Heat-bath dynamics of the paths of a 4-state Markov chain

A doubly infinite sequence of the letters a, b, c, d is a stationary Markov chain, whose transition matrix is [[3,1,1,1], [1,2,2,1], [0,2,2,2], [1,2,3,0]]/6. At rate 1 each site is redrawn given all the others. Bound the generator's gap Δ in equilibrium.

All bounds are rounded outwards (lower ones down, upper ones up). The percentage width comes from the printed bounds, as does the percentage after “at least”, which is rounded down.

Minus the generator is H = Σhᵢ, with projectors hᵢ = 1 − (conditional average over site i). In each context, with a dot for that site, the odds of a:b:c:d are
9:1:0:1 in a·a
3:2:2:2 in a·b
3:2:2:3 in a·c
3:1:2:0 in a·d
3:2:0:1 in b·a
1:4:4:2 in b·b
1:4:4:3 in b·c
1:2:4:0 in b·d
0:1:0:1 in c·a
0:1:1:1 in c·b
0:2:2:3 in c·c
0:1:2:0 in c·d
3:2:0:0 in d·a
1:4:6:0 in d·b d·c
1:2:6:0 in d·d
The moves connect all fillings of 2 or more sites, so only constants are invariant.

Path coupling gives Δ ≥ κ if a one-site difference between two copies always heals faster, by κ, than it spreads. The same update rule extends to forbidden configurations, so the copies may pass through those. The difference heals at rate 1, and spreads at the total variation by which it shifts a neighbour's law. When the site beyond is a, b, c, d, that is:
difference | left | right | worst total
a/b | 16/33, 9/22, 1/3, 6/11 | 7/22, 28/99, 4/15, 5/14 | 139/154
a/c | 57/110, 5/12, 2/7, 6/11 | 9/11, 1/3, 3/10, 1/2 | 15/11
a/d | 9/22, 4/7, 2/3, 2/3 | 17/55, 46/99, 28/55, 7/18 | 194/165
b/c | 7/90, 3/44, 2/21, 0 | 1/2, 5/33, 5/28, 1/7 | 25/42
b/d | 5/18, 20/77, 1/3, 14/99 | 1/6, 2/11, 1/4, 2/21 | 7/12
c/d | 1/3, 25/84, 3/7, 14/99 | 3/5, 1/3, 3/7, 1/9 | 36/35
So κ = 1 − 15/11 = −4/11, which fails.

On 2 free sites (in parentheses) between fixed ones, the slowest blocks of H are
a(10 fillings, from aa)a: eigenvalues 0, 0.487, 0.775, 1, 1.22, …
b(10 fillings, from aa)a: eigenvalues 0, 0.393, 0.806, 1, 1.19, …
c(ba,bb,bd,cb,cd,da,db)a: [[30,−10,−5,0,0,−15,0], [−15,40,−5,−10,0,0,−10], [−15,−10,45,0,−20,0,0], [0,−10,0,35,−15,0,−10], [0,0,−10,−15,25,0,0], [−15,0,0,0,0,27,−12], [0,−10,0,−10,0,−18,38]]/30, characteristic polynomial x(x − 2)²(360x⁴ − 1440x³ + 2034x² − 1188x + 235), eigenvalues 0, 0.415, 0.910, 1.09, 1.58, …
d(aa,ab,ad,ba,bb,bd,cb,cd)a: [[576,−90,−90,−396,0,0,0,0], [−810,1800,−90,0,−360,0,−540,0], [−810,−90,1780,0,0,−220,0,−660], [−594,0,0,1089,−330,−165,0,0], [0,−90,0,−495,1290,−165,−540,0], [0,0,−110,−495,−330,1595,0,−660], [0,−90,0,0,−360,0,945,−495], [0,0,−110,0,0,−220,−495,825]]/990, characteristic polynomial x(x − 2)³(16335x⁴ − 65340x³ + 90274x² − 49868x + 8680), eigenvalues 0, 0.320, 0.896, 1.10, 1.68, …

A short certificate, checked exactly, is M = {h₁,h₂} + ΣᵢΣ_P aᵢ(P) Pᵢ ≥ 0, where h = ΣP, with one projector P for each context:
context | a₁, a₂ | 1 − Σa
a·a | 0.1, 0.81 | 0.09
a·b | 0.53, 0.38 | 0.09
a·c, c·c, d·c | 0.6, 0.31 | 0.09
a·d | 0.4, 0.51 | 0.09
b·a | 0.2, 0.71 | 0.09
b·b, d·b | 0.75, 0.16 | 0.09
b·c | 0.55, 0.36 | 0.09
b·d | 0.5, 0.41 | 0.09
c·a, d·a | 0.3, 0.61 | 0.09
c·b | 0.45, 0.46 | 0.09
c·d | 1.15, −0.24 | 0.09
d·d | 0.7, 0.21 | 0.09
The anticommutators have total weight 1 at distance 1, as in H², and farther terms commute and have products ≥ 0. So the translates of M add up to at most H² − 0.09H, and Δ ≥ 0.09.

The transfer matrix on a, b, c, d is [[3,1,1,1], [1,2,2,1], [0,2,2,2], [1,2,3,0]]/6. From (x − 1)(216x³ − 36x² − 24x + 1) = 0 its top eigenvalue is 1, with left vector (26, 48, 53, 30) and right (1, 1, 1, 1). So P(aa) = 13/157, P(ab) = 13/471, P(ac) = 13/471, P(ad) = 13/471, P(ba) = 8/157, P(bb) = 16/157, P(bc) = 16/157, P(bd) = 8/157, P(cb) = 53/471, P(cc) = 53/471, P(cd) = 53/471, P(da) = 5/157, P(db) = 10/157, P(dc) = 15/157.

Upper bounds. A test function Σₓe^(ikx)uₓ gives Δ ≤ f/S, its Dirichlet form over its variance, per site. Below, [w] is 1 where the string w occurs and 0 elsewhere. For u = [a] at k = 0, f sums probability × rate × |change|² over one direction of each move that contributes: a(b→a)a 13/2826 × 9/11 × 1; a(b→a)b 13/1413 × 1/3 × 1; a(b→a)c 13/1413 × 3/10 × 1; a(b→a)d 13/2826 × 1/2 × 1; a(c→a)b 13/1413 × 1/3 × 1; a(c→a)c 13/1413 × 3/10 × 1; a(c→a)d 13/1413 × 1/2 × 1; a(d→a)a 13/2826 × 9/11 × 1; a(d→a)b 13/1413 × 1/3 × 1; a(d→a)c 13/942 × 3/10 × 1; b(b→a)a 8/471 × 1/2 × 1; b(b→a)b 16/471 × 1/11 × 1; b(b→a)c 16/471 × 1/12 × 1; b(b→a)d 8/471 × 1/7 × 1; b(c→a)b 16/471 × 1/11 × 1; b(c→a)c 16/471 × 1/12 × 1; b(c→a)d 16/471 × 1/7 × 1; b(d→a)a 4/471 × 1/2 × 1; b(d→a)b 8/471 × 1/11 × 1; b(d→a)c 4/157 × 1/12 × 1; d(b→a)a 5/471 × 3/5 × 1; d(b→a)b 10/471 × 1/11 × 1; d(b→a)c 10/471 × 1/11 × 1; d(b→a)d 5/471 × 1/9 × 1; d(c→a)b 5/157 × 1/11 × 1; d(c→a)c 5/157 × 1/11 × 1; d(c→a)d 5/157 × 1/9 × 1. S is the Fourier sum of the covariances at all distances, and both come from unrounded values. The best few distinct bounds from each length of string, with k the best multiple of π/2 or π/3 for each u:
u | mean | covariance at distance 0, 1, … | k | S | f | Δ ≤
[a] | 26/157 | 0.138, 0.0554, 0.0232 | 0 | 0.3272 | 0.08955 | 0.274
[a] − [c] | −27/157 | 0.474, 0.138, 0.0688 | 0 | 0.974 | 0.334 | 0.343
[a] − [d] | −4/157 | 0.356, 0.0227, 0.0436 | 0 | 0.5235 | 0.2549 | 0.487
[c] − [d] | 23/157 | 0.507, −0.117, 0.0429 | π | 0.853 | 0.407 | 0.478
[aa] | 13/157 | 0.0759, 0.0345, 0.0138 | 0 | 0.1923 | 0.07498 | 0.390
[cd] | 53/471 | 0.0999, −0.0127, 0.00609 | π | 0.1411 | 0.1103 | 0.782
Optimizing u on 2, 3, 4, 5 sites (10, 35, 122, 426 parameters, 0.9 s) gives Δ ≤ 0.261, 0.252, 0.250, 0.250 at k = 0.

Lower bounds. Let εₘ be the least nonzero level of m consecutive terms with the worst fixed boundary. Terms more than 1 apart commute, so their products are ≥ 0, and ‖h‖ ≤ 1. Squaring the block and adding its translates, as Knabe did, then gives Δ ≥ (mεₘ − 1)/(m − 1). Gosset and Mozgunov's weights j(m + 1 − j) on the terms give (25/21)(ε₄ − 1/5) at m = 4. More flexibly, a semidefinite program makes Σᵢⱼhᵢhⱼ/(m − |i − j|) − γΣhᵢ/m + Y⊗1 − 1⊗Y ≥ 0 on the block, where Y acts on the excited states of m − 1 terms, within each class of strings that they connect. Over all translates Y cancels and only distant products are missing, so H² ≥ γH and Δ ≥ γ.
m | largest matrix | εₘ ≥ | that boundary | Knabe | Gosset–Mozgunov | unknowns in Y | γ | seconds
2 | 14 | 0.3196 | d…a | none | none | 54 | 0.132 | 0.09
3 | 49 | 0.2963 | d…a | none | none | 869 | 0.211 | 0.7
4 | 171 | 0.2727 | d…a | 0.0302 | 0.0865 | – | not run | 0.1

What mattered at m = 3. Each version of that inequality is limited by a worst block state (uncertified), whose products at distance 0, 1, … add up to about the best γ, in units of its energy. With Y = 0 it has 27, 51, 22% of its energy on successive terms, whereas Y forces equal shares.
version | % of its energy in the leading contexts | products by distance | γ
Y = 0 | b·a: 26, a·a: 16, d·a: 10, d·b: 10, the rest: 38 | 1.000, −1.060, 0.023 | none
no products beyond distance 1 | a·a: 18, a·b: 17, a·d: 14, b·a: 12, the rest: 39 | 1.000, −0.849 | 0.150
full | a·a: 16, a·b: 15, b·a: 14, a·d: 12, the rest: 43 | 1.000, −0.816, 0.028 | 0.211

So 0.211 ≤ Δ ≤ 0.250, a width of 16% of the upper bound. The level ε₄ exceeds Δ by at least 9.0%.